The shared deuteron in the enol of 2-cyanomalonaldehyde

In the enol of 2-cyanomalonaldehyde (SMILES N#C/C(C=O)=C/O), let x be the part of the nuclei's displacement that changes sign when the deuteron moves from one O to the other, and y the accompanying part that does not, in mass-weighted units of 0.460 and 0.487 √u Å. In cm⁻¹, on the whole plane,

H = −79.8 ∂²/∂x² − 71.1 ∂²/∂y² + V(x) + 2010(y − x²)², V = −1829.6x² + 995.4x⁴.

The surface was fitted to MP2/def2-TZVP energies near the valley, for |x| ≤ 1 (rms error 40 cm⁻¹); the rounded numbers define H. With other modes frozen and an approximate barrier, its splittings can be far from the molecule's. Bound the lowest levels that are even and odd in x, E₀ and E₁, and δ = E₁ − E₀. All claims are about this model, not about experiment.

Bounds, including intermediate ones, derived ones and any figure marked "at least", are rounded outwards (lower ones down, upper ones up). Percentages and values of δ come from the printed numbers.

The valley y = x² has minima of −840.7 at x = ±0.959. At each x, the motion in y is an oscillator with ground energy √(71.1·2010) ≥ 378.035. Replacing it by that number lowers H (Brattsev and Epstein's form of the Born–Oppenheimer bound). The remaining −79.8 d²/dx² + V has certified levels above −387.691 and −320.932, so E₀ and E₁ are at least −9.656 and 57.103.

The same oscillator state, f(x)exp(−a(y − x²)²/2) with a = √(2010/71.1), gives Born and Huang's upper bounds. Its dependence on x adds 2·79.8·ax² ≤ 848.6x² to V, and the levels are at most 369.974 and 629.073. Holding the Gaussian at y = 0.34 instead turns V into 232.356 − 3196.4x² + 3005.4x⁴, and gives 299.319 and 476.760.

For a convergent lower bound, set aside 0.2 of the spring as a fixed oscillator:

2010(y − x²)² = 402(y − 0.34)² + 1608S² − (402/0.8)(x² − 0.34)², S = y − 0.34 − (x² − 0.34)/0.8.

V plus the negative term is about −15515.43 + 4032.58x² + 492.9(x² − 5.6)². So H is two oscillators, with quanta 1134.5 and 338.13, plus squares. Bazley and Fox's S² ≥ SPS, with P the projector on products of N states in x, of one parity, and L in y, and the like for the other square, leaves a finite matrix. The upper ends are Ritz values in (N + 1) × (L + 1) states. Past 8 × 6, each row is the tightest on E₀ of three sizes tried.

N × L | E₀ | E₁ | δ | time
3 × 2 | [−7594, 216] | [−6293, 317] | [−6509, 7911] | 20 ms
4 × 3 | [−4967, 198] | [−3630, 295] | [−3828, 5262] | 30 ms
6 × 4 | [19, 191] | [267, 287] | [76, 268] | 30 ms
8 × 6 | [186.9, 188.5] | [282.6, 284.3] | [94.1, 97.4] | 40 ms
8 × 11 | [188.093, 188.128] | [283.883, 283.918] | [95.755, 95.825] | 70 ms
11 × 15 | [188.12341, 188.12367] | [283.91346, 283.91374] | [95.78979, 95.79033] | 200 ms

This passes the adiabatic lower bound at 6 × 4. Relative to the zero-point energy 1030, that bound is off by 19%, Born and Huang's by 18% and the fixed Gaussian's by 11%. For this model of the enol of 2-cyanomalonaldehyde with a deuteron, the best bounds above give 95.78979 ≤ δ ≤ 95.79033. Differences of one-sided bounds are not bounds: the valley alone gives δ ≈ 66.759 (too low), Born and Huang's state gives δ ≈ 259.099 (too high) and the fixed Gaussian gives δ ≈ 177.441 (too high). E₀ lies below the saddle's energy plus the zero-point energy in y, by at least 180.

Gaps and ratios use the printed bounds unless stated. Intermediate decimals and uncertified values are each rounded from full precision.